The π–π dispersion coefficient between selenophene and 1,3,5-triazine

Selenophene, C₄H₄Se, is the planar ring Se–CH–CH–CH–CH, numbered 1 to 5 in that order. The ring atoms lie on a circle in the yz plane, with z pointing from its centre to Se1 and numbers increasing from +z towards +y, and outside bonds are radial. Its bonds, and their symmetric copies, are Se1–C2 = 1.86, C2–C3 = 1.38, C3–C4 = 1.43 and C–H = 1.09 Å. It is described by 6 π electrons (56 more are frozen) in 5 orbitals: π₁² π₂² π₃² of Hartree–Fock (RHF) in cc-pVDZ, and the 2 virtual π combinations closest to the STO-3G space.

1,3,5-Triazine, C₃H₃N₃, is the planar ring N–CH–N–CH–N–CH, numbered 1 to 6 in that order. The ring atoms lie on a circle in the yz plane, with z pointing from its centre to N1 and numbers increasing from +z towards +y, and outside bonds are radial. Its bonds, and their symmetric copies, are N1–C2 = 1.33 and C–H = 1.09 Å. It is described by 6 π electrons (36 more are frozen) in 6 orbitals: π₁² π₂² π₃² of Hartree–Fock (RHF) in cc-pVDZ, and the 3 virtual π combinations closest to the STO-3G space.

Each is in the lowest totally symmetric singlet state of its Coulomb Hamiltonian, whose rounded integrals define a finite-basis problem. Let s and ω be the squared transition dipoles along an axis i and the excitation energies of selenophene, s′ and ω′ those of 1,3,5-triazine along j, and X_ij = Σss′/(ω + ω′). Bound the dispersion energy −C₆/R⁶ in atomic units from moments of the two spectra. Bounds are rounded outwards. Widths are taken from the printed bounds; other table entries, intermediate steps and diagnostics use unrounded values.

As exceptions, the intervals for C₆, the geometric mean and Tang's rule come from other printed intervals. So does any percentage after “at least”, which is rounded down.

In each energy, 1/(ω + ω′) has derivatives of alternating sign. So Gauss's rule from k Lanczos steps (a₁ is the mean ω, b₁ its spread) bounds X from below, and Radau's, with one more line at the gap Δ, from above. The ground states and gaps come from untimed diagonalizations, and are then verified. Each row gives a spectrum's main excitation, its moments, and both rules as strengths at energies (π orbitals give no dipole along x):
spectrum | largest part | Δ | Σs | a₁ | b₁ | Radau, k = 1 | a₂ | Gauss, k = 2
selenophene, z | 62% π₃ → π₄ | 0.286 | 4.087 | 0.4216 | 0.108 | 1.591 at 0.2860, 2.496 at 0.5081 | 0.5351 | 2.993 at 0.3561, 1.095 at 0.6006
selenophene, y | 72% π₂ → π₄ | 0.375 | 3.020 | 0.4245 | 0.0685 | 1.982 at 0.3750, 1.038 at 0.5192 | 0.7715 | 2.915 at 0.4115, 0.105 at 0.7846
1,3,5-triazine, y/z | 45% π₂ → π₄ | 0.391 | 3.854 | 0.4594 | 0.0729 | 2.048 at 0.3910, 1.806 at 0.5371 | 0.9729 | 3.781 at 0.4493, 0.073 at 0.9831

The gaps alone give X_zz ≤ 4.087×3.854/(0.286 + 0.391) ≈ 23.3, and the means give X_zz ≥ 4.087×3.854/(0.4216 + 0.4594) ≈ 17.8. The two-line Radau spectra give X_zz ≤ 1.591×2.048/0.6770 + 1.591×1.806/0.8231 + 2.496×2.048/0.8991 + 2.496×1.806/1.0452 ≈ 18.4, and the Gauss ones X_zz ≥ 2.993×3.781/0.8054 + 2.993×0.073/1.3392 + 1.095×3.781/1.0499 + 1.095×0.073/1.5837 ≈ 18.2. Averaged over orientations, C₆ = ⅔(2X_zz + 2X_yz).
k | Lanczos ms | X_zz | X_yz | C₆ | width/middle
1 | 0.8 | [17.87, 18.31] | [13.16, 13.34] | [41.37, 42.20] | 2.0%
2 | 1 | [18.202, 18.221] | [13.2811, 13.2877] | [41.977, 42.012] | 0.083%
3 | 1 | [18.2161, 18.2174] | [13.2862, 13.2867] | [42.0030, 42.0055] | 0.0060%

From k = 2, taking only selenophene to k = 3 closes 72% of the unrounded width, and taking only 1,3,5-triazine there closes 21%.

At a fixed orientation, the pair of axes along the separation (listed first) counts four times and each transverse pair once. For example:
axes of selenophene | parallel axes of 1,3,5-triazine | C₆ | k = 3
x, y, z | x, y, z | X_yz + X_zz | [31.5023, 31.5041]
x, y, z | z, x, y | X_zz | [18.2161, 18.2174]
z, x, y | x, y, z | X_yz | [13.2862, 13.2867]
z, x, y | z, x, y | X_yz + 4X_zz | [86.1506, 86.1563]
y, x, z | z, x, y | 4X_yz + X_zz | [71.3609, 71.3642]

With up to 14 steps, the like pairs' coefficients are C in [40.726, 40.727] (selenophene) and C′ in [43.461, 43.462] (1,3,5-triazine). Their geometric mean, [42.071, 42.073], is an upper bound by Cauchy–Schwarz, and is at least 0.15% too high. With the mean polarizabilities α in [11.701, 11.702] and α′ in [11.326, 11.327], Tang's rule 2CC′/(Cα′/α + C′α/α′) gives [41.982, 41.984], at least 0.045% too low.